Hydrogen in a hard sphere with an axial octupole and a magnetic field

In atomic units and without spin, H = ½(p + A)² − 1/r + 0.02(2z³ − 3x²z − 3y²z), with A = 0.2(−y, x, 0), in the continuum ball r < 3, with ψ = 0 at its wall. Enclose E, the lowest level with L_z = 0. Levels are counted within that sector.

Bounds are rounded outwards (lower ones and floors down, upper ones up). Gaps come from the printed numbers.

Split off U = 0.02(2z³ − 3x²z − 3y²z) + 0.02(x² + y²), which is at least −1.08 in the ball. The rest, including 0.2L_z, separates, and local energies bound its first levels:
level | orbital | at least | with U = −1.08
1 | 1s | −0.424 | −1.504
2 | 2p | 0.481 | −0.599
3 | 2s | 1.111 | 0.031
4 | 3d | 1.292 | 0.212
5 | 4f | 2.203 | 1.123

Try f = (3 − r)Y(0, 0), where Y(ℓ, m) are normalized spherical harmonics with Condon–Shortley signs.
  (2z³ − 3x²z − 3y²z)Y(0, 0) = r³[(2√7/7)Y(3, 0)], and ⟨r³⟩ = 135/28.
  (x² + y²)Y(0, 0) = r²[(2/3)Y(0, 0) − (2√5/15)Y(2, 0)], and ⟨r²⟩ = 18/7.
With ⟨½p²⟩ = 5/9 and ⟨1/r⟩ = 5/6, E ≤ 5/9 − 5/6 + 6/175 ≤ −0.243, and the variance is 0.3232. Temple's bound E ≥ ⟨H⟩ − variance/(ρ − ⟨H⟩) needs a floor ρ under level 2 but above ⟨H⟩, and −0.599 is too low.

To raise it, replace U by sU − 1.08(1 − s), so that every level rises with s. A floor ρ for one level then stays valid at larger s. There, each negative root of (H − ρ)v = μ(H − ρ)²v in a basis gives a floor ρ + 1/μ for one of the levels below (Lehmann). With 105 polynomials, and each s chosen beforehand from their Ritz values:
s | floor used | new floors, from level 1 | seconds, given the matrices
0.75 | 1.123 for level 5 | −0.679, 0.221, 0.863, 1.048 | 0.005
0.85 | 1.048 for level 4 | −0.569, 0.329, 0.972 | 0.005
1 | 0.972 for level 3 | −0.405, 0.491 | 0.004
With ρ = 0.491 as the floor for level 2, the single function f gives about −0.2435 − 0.3232/0.7345, so E ≥ −0.69. Two orthogonal functions, each normalized, do better:
function | row of H | row of H² | coefficient
(3 − r)Y(0, 0) | −0.243, 0.464 | 0.3825, 0.5609 | 5
(3 − r)(r − 3/2)Y(0, 0) | 0.464, 1.207 | 0.5609, 3.2963 | −1
That mixture has ⟨H⟩ ≈ −9.508/26 ≈ −0.366, ⟨H²⟩ ≈ 7.2498/26 ≈ 0.2788 and variance 0.145, so −0.54 ≤ E ≤ −0.36.

Lehmann's lower bound is Temple's for the best mixture. Here it and Ritz's upper bound use polynomials in r, x, y and z that vanish at the wall, and Δ ≈ 0.896 is the distance to level 2.
degree | functions | Lehmann from 0.491 | Ritz | gap/Δ | seconds, given the matrices
1 | 1 | −0.69 | −0.24 | 0.50 | 0.003
2 | 3 | −0.54 | −0.37 | 0.19 | 0.004
3 | 6 | −0.424 | −0.401 | 0.026 | 0.004
4 | 10 | −0.4065 | −0.4038 | 0.0030 | 0.004
5 | 15 | −0.404184 | −0.404133 | 5.7e-5 | 0.004
7 | 28 | −0.4041432 | −0.4041365 | 7.5e-6 | 0.004
9 | 45 | −0.404136993 | −0.404136970 | 2.6e-8 | 0.005
The first floor, −0.599, is below E itself.

The best function has ⟨2z³ − 3x²z − 3y²z⟩ ≈ −0.152 (f has 0) and ⟨x² + y²⟩ ≈ 1.05 (f has 1.71), and its largest weights are 0.99935 on Y(0, 0), 5.7e-4 on Y(3, 0), 7.2e-5 on Y(2, 0), 2.1e-6 on Y(1, 0) and 4.3e-7 on Y(4, 0) (uncertified).

Scaling the applied fields:
factor | steps in s | level 2's floor before | after | lower | upper
0.1 | 1 | 0.373 | 0.481 | −0.42377 | −0.42376
0.3 | 1 | 0.157 | 0.482 | −0.42216 | −0.42215
0.7 | 2 | −0.275 | 0.410 | −0.41419 | −0.41418
1 | 3 | −0.599 | 0.491 | −0.40414 | −0.40413
1.3 | 3 | −0.923 | 0.497 | −0.39078 | −0.39077